Sobolev's inequality for an ellipsoidal well

A particle in three dimensions has H = −∇² − λv (ħ²/2m = 1), with v = e^(−s) and s² = 2x² + 3y² − yz + z². Enclose the coupling λ* above which it binds.

Bounds are rounded outwards (lower ones down, upper ones up). Their gap and ratio come from the rounded numbers as printed.

Sobolev's inequality ∫|∇ψ|² ≥ 3(π/2)^(4/3)‖ψ‖₆² and Hölder's exclude binding while λ(∫v^(3/2))^(2/3) ≤ 3(π/2)^(4/3). The form s² has the matrix [[2, 0, 0], [0, 3, −1/2], [0, −1/2, 1]], with determinant 11/2 and trace 6. As ∫s²v^(3/2) ds = 16/27, ∫v^(3/2) = 4π·(16/27)/√(11/2) = 64√22·π/297, and λ* ≥ 3(8019π²/131072)^(1/3) > 2.53.

For a trial function f(s), cut off far out, |∇s|² averages to a third of the trace. Here f = (1 − e^(−2s/3))/s has ∫s²f′² ds = 1/3 and ∫s²vf² ds = 8/35, so λ* ≤ 2·(1/3)/(8/35) = 35/12 < 2.92.

So 2.53 ≤ λ* ≤ 2.92, a gap of 13% of the upper bound. The bounds' ratio is 1.15, of which a factor 1.13 is the arithmetic over the geometric mean of the matrix's eigenvalues.